Carrying a lower bound's operators from one molecule to another: the π electrons of the molecule C=C(F)N=N

The molecule C₂H₃FN₂ (SMILES C=C(F)N=N, with its heavy atoms numbered from the left). Bond lengths in Å: C1–C2 1.33; N4–N5 1.22. We keep 6 electrons in 5 delocalized RHF/6-31G* orbitals, named by their main parts, and freeze the other 32. Filled in the mean field: 1 = p(C2) + p(F), 2 = p(C2) − p(F) + p(N4) + p(N5), 3 = p(C1) + p(C2) − p(N5). Empty: 4 = p(C1) − p(C2) − p(N4) + p(N5), 5 = p(C1) − p(C2) + p(N4) − p(N5).

Let a_p and b_p remove an up and a down electron from orbital p, and E_pq = a_p†a_q + b_p†b_q. Then H = Σ h_pq E_pq + ½ Σ (pq|rs) (E_pq E_rs − δ_qr E_ps) is defined by these rounded integrals, with h_pq = h_qp and (pq|rs) = (qp|rs) = (rs|pq). Any others are set to zero. That can drop small repulsion integrals, apart from their mean field, which we add to h. With that and the rounding, this H is only a model of the active space. Energies are in millihartree.
h11 = −2516, h22 = −2041, h33 = −1836, h44 = −1603, h55 = −1600, h12 = 104, h13 = 59, h14 = 36, h15 = 2, h23 = −67, h24 = 145, h25 = 17, h34 = 102, h35 = 187, h45 = −11
(11|11) = 725, (11|22) = 294, (11|33) = 301, (11|44) = 247, (11|55) = 304, (22|22) = 443, (22|33) = 289, (22|44) = 377, (22|55) = 376, (33|33) = 378, (33|44) = 334, (33|55) = 361, (44|44) = 389, (44|55) = 376, (55|55) = 422
(12|12) = 64, (13|13) = 43, (14|14) = 13, (15|15) = 24, (23|23) = 65, (24|24) = 88, (25|25) = 68, (34|34) = 85, (35|35) = 74, (45|45) = 139
(11|12) = −148, (11|13) = −93, (11|14) = 23, (11|15) = 43, (11|23) = 66, (11|24) = −42, (11|25) = −39, (11|34) = −30, (11|35) = −73, (11|45) = 43, (22|12) = 34, (22|13) = −14, (22|14) = −16, (22|15) = 3, (22|23) = −65, (22|24) = −24, (22|25) = 33, (22|34) = −56, (22|35) = −31, (22|45) = −105, (33|12) = 11, (33|13) = 34, (33|14) = −6, (33|15) = −16, (33|23) = 40, (33|24) = −8, (33|25) = −6, (33|34) = 29, (33|35) = −10, (33|45) = 63, (44|12) = 39, (44|13) = 15, (44|14) = −8, (44|15) = −9, (44|23) = −32, (44|24) = 10, (44|25) = 10, (44|34) = −15, (44|35) = 8, (44|45) = −40, (55|12) = 33, (55|13) = 27, (55|14) = −25, (55|15) = −20, (55|23) = 4, (55|24) = −46, (55|25) = 25, (55|34) = −10, (55|35) = −48, (55|45) = −2
(12|13) = 39, (12|14) = −18, (12|15) = −23, (12|23) = −27, (12|24) = −2, (12|25) = 21, (12|34) = −2, (12|35) = 6, (12|45) = −25, (13|14) = −14, (13|15) = −25, (13|23) = 12, (13|24) = −6, (13|25) = 5, (13|34) = 17, (13|35) = −2, (13|45) = 29, (14|15) = 11, (14|24) = 21, (14|25) = −11, (14|34) = 6, (14|35) = 20, (14|45) = 2, (15|23) = −3, (15|24) = −4, (15|25) = 15, (15|34) = 14, (15|35) = 15, (15|45) = −13, (23|24) = −28, (23|25) = −6, (23|34) = 39, (23|35) = −18, (23|45) = 86, (24|25) = −54, (24|34) = −20, (24|35) = 52, (24|45) = −12, (25|34) = 37, (25|35) = −2, (25|45) = −22, (34|35) = 35, (34|45) = 63, (35|45) = −4

E₀ is the lowest energy of this finite-basis H for 6 electrons with total spin 0. ⟨H⟩ is linear in the moments γ_pq = ⟨E_pq⟩ and Γ(pq|rs) = ⟨E_pq E_rs⟩ − δ_qr γ_ps, the spin-free one- and two-electron reduced density matrices (RDMs). As H is real, we can take the state to be real, with γ_pq = γ_qp and Γ(pq|rs) = Γ(rs|pq) = Γ(qp|sr). Minimizing ⟨H⟩ over all values of the moments that meet a chosen set of necessary conditions is a semidefinite program, and gives a lower bound (the variational 2-RDM method, or bootstrap).

Our operators are the excitations E_pq, the triplet excitations M_pq = √6 b_p†a_q, the singlet pairs S_pq = b_q a_p + b_p a_q, the triplet pairs T_pq = √6 a_q a_p, the hole pairs S† and T†, and c_p = √2 a_p and c†. The square roots only clear fractions. Averaging a state over all directions of its spin leaves γ and Γ unchanged, so we always do so, for trial states too. Then γ and Γ determine the averages of our operators' products, through ⟨a_p†a_q⟩ = γ_pq/2, ⟨a_p†b_r†b_s a_q⟩ = [2Γ(pq|rs) + Γ(ps|rq)]/6 and ⟨a_p†a_r†a_s a_q⟩ = [Γ(pq|rs) − Γ(ps|rq)]/6, and the same with a and b exchanged.

The N-representability conditions that we impose are:
- Sum rules, two for the number of electrons and one for the total spin: Σ γ_pp = 6, Σ_r Γ(pq|rr) = 5γ_pq and Σ_r Γ(pr|rq) = −γ_pq.
- The square O†O has ⟨O†O⟩ ≥ 0 for every real combination O of the operators in a chosen basis, so that their moment matrix ⟨A†B⟩ is positive semidefinite. It has a block for each type of operator, and the constant 1 counts as type E. Complete blocks give the P (S, T), Q (S†, T†) and G (E, M) conditions.

For a cubic operator O, the three-body terms cancel in the anticommutator {O†, O} = O†O + OO†, which we take as its square. So ⟨{O†, O}⟩ ≥ 0 is one more condition on the same moments (Erdahl). Cubic operators in the basis get blocks of their own, with entries ⟨{A†, B}⟩. The blocks Ec and Ma hold the products E_pq c_r (spin 1/2) and M_pq a_r (spin 3/2), and if complete they give the T2 condition. Sc and Ta hold S_pq c_r (spin 1/2) and T_pq a_r (spin 3/2), and give T1. Not all are independent, as S_pq c_r + S_qr c_p + S_rp c_q = 0.

This H is small enough to diagonalize, so we do that first. To make a trial state, we take the main kets of the exact lowest state, and optimize and round their amplitudes. This trial state, which we don't normalize, gives an upper bound. In its kets, pq creates the singlet pair a_p†b_q† + a_q†b_p†, and pp creates a_p†b_p†.
ψ = 1000|11 22 33⟩ − 167|11 22 44⟩ − 104|11 33 44⟩ − 77|11 22 55⟩ − 70|11 33 55⟩ + 68|11 33 45⟩ − 65|11 22 45⟩ + 53|11 23 45⟩ − 47|11 23 44⟩ + 37|11 44 55⟩ + 27|13 22 45⟩ − 23|11 24 35⟩ + 20|12 33 44⟩ + 18|12 33 55⟩ + 15|13 22 55⟩ − 14|22 33 55⟩ − 11|12 33 45⟩ − 9|12 44 55⟩ + 7|11 23 55⟩ + 7|11 35 44⟩ + 7|15 22 34⟩ − 7|22 33 44⟩ − 6|11 24 55⟩ + 6|13 22 44⟩ − 5|13 44 55⟩ − 5|15 24 33⟩ − 5|22 33 45⟩ + 4|11 22 34⟩ − 4|11 22 35⟩ + 4|11 24 33⟩ − 3|11 34 55⟩ + 3|22 44 55⟩ − 2|12 35 44⟩ + 2|23 44 55⟩ + 2|33 44 55⟩
Its energy is U ≈ −8112.669, and its correlation energy, counted from its first ket, is 65. The orbitals hold 1.99, 1.93, 1.90, 0.12 and 0.06 electrons. By the gap we mean U minus the lower bound, and by a gain or loss a rise or fall of the lower bound. We also use E₀ to judge our progress and decide when to stop.

We start with every linear and quadratic operator in the basis. The bound is then −8114.450.

At each step we look for single operators or small groups that would rule out the current minimizer, and shortlist them, mainly by cheap estimates that use ψ. We try each candidate by solving again, and keep the one that raises the bound most per operator. Those that we show or work through are picked afterwards: the winner, and a sample that favours large gains and violations. Choices are made before rounding, and ties or very near ties are broken arbitrarily. Gains, losses and computed bounds follow from the rounded gaps, so a very small gain or loss shows as zero. Moments, matrix entries, weights and other diagnostics are each rounded from unrounded values, so they can disagree in the last digits, or show as zero when small. Numbers are computed in floating point unless they are called proved. Proved bounds are rounded outwards, and the windows between them come from the printed numbers, as do percentages. By the minimizer we mean the optimal moments, taken near their analytic centre if they aren't unique.

The dual solution is a certificate: it writes ⟨H⟩ as the bound plus nonnegative terms, such as weighted squares. A term's slack is its value in ψ, so the slacks add up to the gap and show where the bound, or ψ, falls short. In a tight certificate, an operator's square can therefore have a large weight only if the operator nearly annihilates ψ. A certificate's split into squares isn't unique, so squares that we quote in different places can come from different splits. If a square averages to −v at the minimizer, forcing it up to zero should raise the bound by about kv²/2, where k is its stiffness. A new operator often gains more than that, since it allows other squares too. One extra solve gives the stiffness of every square: 1/k = gᵀ(∇²Φ)⁻¹g, where g is the gradient of that average with respect to the independent moments, and Φ = −μ Σ log det is the interior-point solver's barrier, summed over the blocks and scalar inequalities, at the central path's point with μ = gap/200.

Step 1. The gap is 1.781. We try 22 candidates, and show 8.
add | lowest eigenvector of the enlarged matrix | eigenvalue −v | eigenvector's square in ψ | k | kv²/2 | gain
M21a4, M22a4, M54a5 | 0.8 M54a5 + 0.6 M22a4 + 0.2 M21a4 | −0.016 | 0.0087 | 2300 | 0.29 | 0.228
M33a4, M54a5 | 0.9 M54a5 − 0.3 M33a4 | −0.0074 | 0.0023 | 11000 | 0.30 | 0.239
M33a5, M44a5 | 0.8 M44a5 − 0.6 M33a5 | −0.014 | 0.0086 | 1100 | 0.11 | 0.110
S15c3, S25c3 | 0.9 S25c3 + 0.3 S15c3 | −0.012 | 0.0087 | 4200 | 0.30 | 0.212
S15c3, S25c3, S33c5 | 0.9 S25c3 + 0.3 S15c3 − 0.1 S33c5 | −0.015 | 0.0090 | 3700 | 0.42 | 0.299
S25c4, S55c2 | S25c4 + 0.3 S55c2 | −0.010 | 0.0048 | 4000 | 0.20 | 0.175
S34c2 | S34c2 | −0.0078 | 0.011 | 2200 | 0.067 | 0.058
S34c5 | S34c5 | −0.0020 | 0.021 | 1800 | 0.004 | 0.003
We keep M33a4 and M54a5. The new certificate has M33a4 in the square of M54a5 − 0.36 M33a4, with weight 49.

Step 2. The gap is 1.542. We try 41 candidates, and show 7.
Terms with most slack, taking at most one from each block: the square of M25 + 0.63 M34 − 0.46 M24 + 0.29 M35 + … with weight 36 has 0.26; the square of E45 − 0.78 E22 + 0.65 E23 + 1.32 + … with weight 85 has 0.19; the square of S45 − 0.44 S55 − 0.39 S44 − 0.32 S25 + … with weight 39 has 0.17.
add | eigenvector | −v | in ψ | k | kv²/2 | gain
M23a4, M44a5 | 0.9 M44a5 − 0.4 M23a4 − 0.3 M54a5 − 0.2 M33a4 | −0.010 | 0.0033 | 2400 | 0.12 | 0.170
M23a5 | 0.9 M54a5 − 0.5 M33a4 + 0.1 M23a5 | −0.00073 | 0.0032 | 45000 | 0.012 | 0.024
M32a4 | 0.9 M54a5 − 0.3 M33a4 + 0.1 M32a4 | −0.0029 | 0.0020 | 70000 | 0.29 | 0.152
M33a5, M44a5 | 0.8 M44a5 − 0.5 M33a5 + 0.1 M33a4 − 0.04 M54a5 | −0.0093 | 0.0040 | 1600 | 0.069 | 0.132
M42a3 | 0.9 M54a5 − 0.4 M33a4 + 0.019 M42a3 | −0.0017 | 0.0015 | 150000 | 0.22 | 0.095
S34c2 | S34c2 | −0.0023 | 0.011 | 2300 | 0.006 | 0.006
S34c5, S44c3 | S34c5 − 0.3 S44c3 | −0.0080 | 0.0031 | 2500 | 0.080 | 0.093
We keep M32a4.

Step 3. The gap is 1.390. We try 41 candidates, and show 6.
Slack in each block or other part of the certificate, leaving out any that rounds to zero: E 0.32, M 0.41, S 0.22, S† 0.26, T† 0.09, Ma 0.09.
add | eigenvector | −v | in ψ | k | kv²/2 | gain
M22a5 | 0.8 M54a5 − 0.4 M22a5 − 0.3 M33a4 + 0.3 M32a4 | −0.0022 | 0.0036 | 17000 | 0.041 | 0.076
M23a5 | 0.8 M54a5 − 0.5 M33a4 + 0.2 M23a5 + 0.09 M32a4 | −0.0014 | 0.0037 | 27000 | 0.026 | 0.049
M33a5 | 0.8 M33a5 + 0.5 M54a5 + 0.3 M32a4 − 0.2 M33a4 | −0.0051 | 0.0089 | 3300 | 0.043 | 0.107
M33a5, M44a5 | 0.7 M33a5 − 0.6 M44a5 − 0.2 M33a4 + 0.2 M32a4 + … | −0.010 | 0.0051 | 1500 | 0.075 | 0.135
S24c5, S34c5, S44c2 | 0.9 S34c5 − 0.4 S24c5 − 0.2 S44c2 | −0.0086 | 0.0030 | 2400 | 0.089 | 0.085
S34c5, S44c3 | S34c5 − 0.3 S44c3 | −0.0064 | 0.0029 | 2400 | 0.049 | 0.059
We keep M33a5. The new certificate has M33a5 in the square of M54a5 + 0.38 M33a5 − 0.36 M33a4 + 0.23 M32a4, with weight 51.

In tables, O combines the new operators, and perhaps some already in the basis, so that its square has a negative average at the minimizer.

Steps 4 and 5, showing only what we keep:
step | gap | add | O | ⟨{O†, O}⟩ | in ψ | gain
4 | 1.283 | M22a5, M31a5, M32a5 | M32a5 + 0.9 M33a5 − 0.6 M22a5 + 0.6 M33a4 + 0.4 M31a5 | −0.018 | 0.0079 | 0.169
5 | 1.114 | M52a3 | M33a5 + 0.3 M32a5 + 0.2 M31a5 + 0.2 M32a4 − 0.03 M52a3 | −0.0019 | 0.0051 | 0.094

With 8 operators added, the gap is 1.020. We stop here, because the gap is small enough. Complete blocks would leave 0.036. We try removing each cubic operator in turn, but drop none.

The sum-of-squares certificate for the conditions that we chose, rounded to rational numbers and verified in exact arithmetic, proves E₀ ≥ −8113.690. These are some of its main squares:
weight | operator | slack
67 | E45 − 0.82 E22 + 0.62 E23 + 1.34 + … | 0.12
57 | S22† − 0.58 S23† + 0.44 S12† + 0.2 S33† + … | 0.03
59 | M54a5 + 0.43 M33a5 − 0.31 M33a4 + 0.28 M32a4 + … | 0.13
11 | M32a5 + 0.7 M33a4 − 0.47 M22a5 + 0.35 M33a5 + … | 0.03
Since S23† puts an electron into the nearly full orbital 2, it nearly annihilates ψ, and its square averages to only 0.041 there.

With the trial state, we have proved −8113.690 ≤ E₀ ≤ −8112.669, a window of 1.021, or 1.6% of ψ's correlation energy. Our earlier diagonalization gave E₀ ≈ −8112.705, so the lower bound is off by 0.985 and the upper by 0.036.

The next molecule: The molecule C₄H₇NO (SMILES C=NC=C(C)O, with its heavy atoms numbered from the left). Bond lengths in Å: C1–N 1.26; C3–C4 1.34. We keep 6 electrons in 5 delocalized RHF/6-31G orbitals, named by their main parts, and freeze the other 40. Filled in the mean field: 1 = p(C4) + p(O), 2 = p(C1) + p(N) + p(C3) − p(O), 3 = p(C1) + p(N) − p(C3) − p(C4) + p(O). Empty: 4 = p(C1) − p(N) − p(C3) + p(C4), 5 = p(C1) − p(N) + p(C3) − p(C4). We choose molecules whose active orbitals, when localized, have the same pattern of σ and π bonds, if any. We number each one's orbitals to match the last as well as we can, by their integrals and mean-field density, and carry each operator over by those numbers. H now has these integrals:
h11 = −2075, h22 = −1814, h33 = −1704, h44 = −1450, h55 = −1428, h12 = 55, h13 = −12, h14 = 31, h15 = −1, h23 = 113, h24 = 108, h25 = 55, h34 = 116, h35 = 38, h45 = 106
(11|11) = 551, (11|22) = 238, (11|33) = 302, (11|44) = 247, (11|55) = 270, (22|22) = 387, (22|33) = 304, (22|44) = 346, (22|55) = 354, (33|33) = 332, (33|44) = 317, (33|55) = 347, (44|44) = 370, (44|55) = 355, (55|55) = 406
(12|12) = 69, (13|13) = 67, (14|14) = 30, (15|15) = 27, (23|23) = 81, (24|24) = 76, (25|25) = 63, (34|34) = 78, (35|35) = 76, (45|45) = 131
(11|12) = −121, (11|13) = 76, (11|14) = −31, (11|15) = 22, (11|23) = −93, (11|24) = 14, (11|25) = −21, (11|34) = −85, (11|35) = 36, (11|45) = −93, (22|12) = 44, (22|14) = −19, (22|23) = 47, (22|24) = −50, (22|25) = −38, (22|34) = 22, (22|35) = −45, (22|45) = 72, (33|12) = 14, (33|13) = −29, (33|14) = 7, (33|23) = −25, (33|24) = −14, (33|25) = 10, (33|34) = −12, (33|35) = −19, (33|45) = −34, (44|12) = 37, (44|13) = −22, (44|14) = 15, (44|15) = −20, (44|23) = 39, (44|24) = −8, (44|25) = −14, (44|34) = 10, (44|35) = 4, (44|45) = 34, (55|12) = 45, (55|13) = −46, (55|14) = 6, (55|15) = −12, (55|23) = −8, (55|24) = −57, (55|25) = −14, (55|34) = −14, (55|35) = −49, (55|45) = −12
(12|13) = −51, (12|14) = 16, (12|15) = −15, (12|23) = 35, (12|24) = −28, (12|25) = 3, (12|34) = 29, (12|35) = −33, (12|45) = 34, (13|14) = −31, (13|15) = 21, (13|23) = 6, (13|24) = 19, (13|25) = −18, (13|34) = 2, (13|35) = 18, (13|45) = 28, (14|15) = −22, (14|23) = 4, (14|24) = 13, (14|25) = 9, (14|34) = −10, (14|35) = 23, (14|45) = −22, (15|23) = −13, (15|24) = 7, (15|25) = 18, (15|34) = 23, (15|35) = −19, (15|45) = 6, (23|24) = 9, (23|25) = −20, (23|34) = 41, (23|35) = 11, (23|45) = 89, (24|25) = 40, (24|34) = 25, (24|35) = 55, (24|45) = −5, (25|34) = 37, (25|45) = −30, (34|35) = −21, (34|45) = 62, (35|45) = −15

As before, we first diagonalize H and make a trial state:
ψ = 1000|11 22 33⟩ − 157|11 22 44⟩ − 85|11 33 44⟩ − 81|11 22 55⟩ − 67|11 33 55⟩ + 56|11 23 44⟩ + 55|11 23 45⟩ − 54|11 33 45⟩ + 41|11 22 45⟩ + 32|13 22 45⟩ + 31|11 44 55⟩ − 26|11 24 35⟩ + 22|12 33 55⟩ − 22|13 22 55⟩ − 21|22 33 44⟩ − 20|22 33 55⟩ − 17|11 22 34⟩ + 16|22 33 45⟩ − 15|13 22 44⟩ + 14|12 33 44⟩ − 11|12 44 55⟩ + 9|11 24 33⟩ + 8|12 33 45⟩ − 7|11 23 55⟩ + 7|13 44 55⟩ + 6|11 22 35⟩ − 6|11 24 55⟩ + 5|22 44 55⟩ + 4|11 34 55⟩ − 4|14 22 35⟩ − 4|23 44 55⟩ + 4|33 44 55⟩ + 3|15 24 33⟩ + 2|11 25 44⟩ + 2|11 35 44⟩ − 2|12 35 44⟩ − 2|14 22 55⟩ + 2|14 23 55⟩ + |22 35 44⟩
Its energy is U ≈ −7033.225, and its correlation energy, counted from its first ket, is 59. The orbitals hold 1.99, 1.94, 1.90, 0.11 and 0.06 electrons.

With the same 8 cubic operators, the bound is −7034.591 and the gap is 1.366. This is what removing some of them would lose, for the last H and for this one:
operator | loss before | loss now
M31a5 | 0.100 | 0.067
M32a4 | 0.221 | 0.122
M33a4 | 0.091 | 0.083
M33a5 | 0.169 | 0.112
M52a3 | 0.094 | 0.057
M54a5 | 0.531 | 0.434

Step 1. The gap is 1.366. We try 49 candidates, and show 9.
Slack by part: E 0.28, M 0.28, S 0.25, S† 0.28, T† 0.06, Ma 0.22.
Terms with most slack: the square of M54a5 + 0.33 M32a5 − 0.32 M33a5 + 0.3 M22a5 + … with weight 47 has 0.20; the square of E34 + 0.98 E45 + 0.93 E23 − 1.88 + … with weight 50 has 0.15; the square of M25 + 0.76 M34 + 0.72 M15 − 0.7 M35 + … with weight 19 has 0.14.
add | eigenvector | −v | in ψ | k | kv²/2 | gain
M11a4 | 0.6 M54a5 − 0.4 M33a5 − 0.4 M11a4 − 0.3 M32a4 + … | −0.0032 | 0.0038 | 40000 | 0.20 | 0.213
M13a5 | 0.6 M33a5 + 0.4 M32a4 − 0.3 M54a5 − 0.2 M13a5 + … | −0.0061 | 0.0075 | 9100 | 0.17 | 0.241
M13a5, M22a4, M23a5 | 0.6 M22a4 + 0.4 M54a5 + 0.3 M32a5 + 0.3 M23a5 + … | −0.012 | 0.0049 | 6100 | 0.44 | 0.381
M22a4 | 0.6 M22a4 + 0.5 M54a5 − 0.4 M32a4 − 0.4 M33a5 + … | −0.0062 | 0.0054 | 9300 | 0.18 | 0.213
M23a5 | 0.8 M32a5 + 0.4 M54a5 + 0.3 M22a5 + 0.2 M23a5 + … | −0.0017 | 0.0064 | 5600 | 0.008 | 0.025
M41a2 | 0.7 M54a5 + 0.6 M32a5 + 0.4 M22a5 + 0.018 M41a2 + … | −0.0012 | 0.0021 | 65000 | 0.047 | 0.060
M42a3 | 0.8 M32a4 + 0.4 M33a5 + 0.4 M32a5 − 0.08 M42a3 + … | −0.0065 | 0.0055 | 4200 | 0.089 | 0.090
M44a5 | 0.7 M44a5 − 0.4 M33a5 + 0.4 M22a5 − 0.3 M32a4 + … | −0.0057 | 0.0077 | 2700 | 0.044 | 0.057
S25c4, S55c2 | S25c4 − 0.3 S55c2 | −0.0011 | 0.0050 | 5100 | 0.003 | 0.004
We keep M13a5.

Step 2. The gap is 1.125. We try 44 candidates, and show 9.
add | eigenvector | −v | in ψ | k | kv²/2 | gain
M11a5 | 0.7 M33a5 + 0.5 M11a5 + 0.3 M32a4 + 0.3 M33a4 + … | −0.0024 | 0.0029 | 15000 | 0.043 | 0.048
M21a4, M22a4, M23a5 | 0.7 M22a4 + 0.4 M23a5 + 0.4 M32a5 + 0.4 M54a5 + … | −0.0078 | 0.0035 | 4800 | 0.15 | 0.180
M22a4, M23a5 | 0.6 M22a4 + 0.4 M54a5 + 0.3 M32a5 + 0.3 M23a5 + … | −0.0058 | 0.0040 | 5800 | 0.10 | 0.140
M42a3 | 0.7 M32a4 + 0.5 M32a5 + 0.4 M33a5 − 0.07 M42a3 + … | −0.0043 | 0.0035 | 5000 | 0.046 | 0.063
M42a4 | 0.7 M32a5 + 0.5 M54a5 + 0.3 M31a5 − 0.08 M42a4 + … | −0.00035 | 0.0011 | 73000 | 0.004 | 0.010
M44a5 | 0.7 M44a5 − 0.4 M33a5 − 0.4 M33a4 − 0.3 M32a4 + … | −0.0043 | 0.0044 | 3700 | 0.034 | 0.048
M51a3 | 0.5 M32a5 + 0.5 M54a5 + 0.5 M31a5 − 0.03 M51a3 + … | −0.0020 | 0.0025 | 24000 | 0.048 | 0.086
M52a5 | 0.6 M32a5 − 0.5 M33a5 + 0.4 M54a5 + 0.1 M52a5 + … | −0.0011 | 0.0024 | 33000 | 0.020 | 0.033
M53a4 | 0.7 M32a5 − 0.4 M33a5 + 0.4 M54a5 − 0.08 M53a4 + … | −0.00047 | 0.0014 | 49000 | 0.005 | 0.011
We keep M51a3. To see why M31a5 and M51a3 go together, note that M31a5|11 22 55⟩ = −M51a3|11 22 33⟩. These kets have amplitudes −81 and 1000 in ψ, so they cancel in M31a5 − 0.081 M51a3. Its square averages to 0.036 in ψ, against 0.074 for M31a5 alone.

With 2 operators added, the gap is 1.039. We stop here, because the gap is small enough. Complete blocks would leave 0.042. We try removing each cubic operator in turn, but drop none.

The sum-of-squares certificate for the conditions that we chose, rounded to rational numbers and verified in exact arithmetic, proves E₀ ≥ −7034.265. These are some of its main squares:
weight | operator | slack
109 | S45 + 0.27 S44 − 0.2 S25 − 0.19 S35 + … | 0.11
61 | E34 + 0.78 E45 + 0.73 E23 − 1.5 + … | 0.12
60 | M54a5 − 0.37 M33a5 − 0.34 M33a4 − 0.32 M32a4 + … | 0.15
13 | M32a5 + 0.73 M33a4 + 0.44 M31a5 + 0.4 M32a4 + … | 0.04
Since M32a5 takes an electron from the nearly empty orbital 5, and its adjoint puts an electron into the nearly full orbital 2, both nearly annihilate ψ, and its square averages to only 0.11 there.

With the trial state, we have proved −7034.265 ≤ E₀ ≤ −7033.225, a window of 1.040, or 1.8% of ψ's correlation energy. Our earlier diagonalization gave E₀ ≈ −7033.267, so the lower bound is off by 0.998 and the upper by 0.042.

Here is a summary, with the gap that each H has if we give it the final basis, or complete blocks:
molecule | gap at first | added | dropped | kept | gap then | with the final basis | with complete blocks
1 | 1.781 | 8 | 0 | 8 | 1.020 | 0.959 | 0.036
2 | 1.366 | 2 | 0 | 10 | 1.039 | 1.039 | 0.042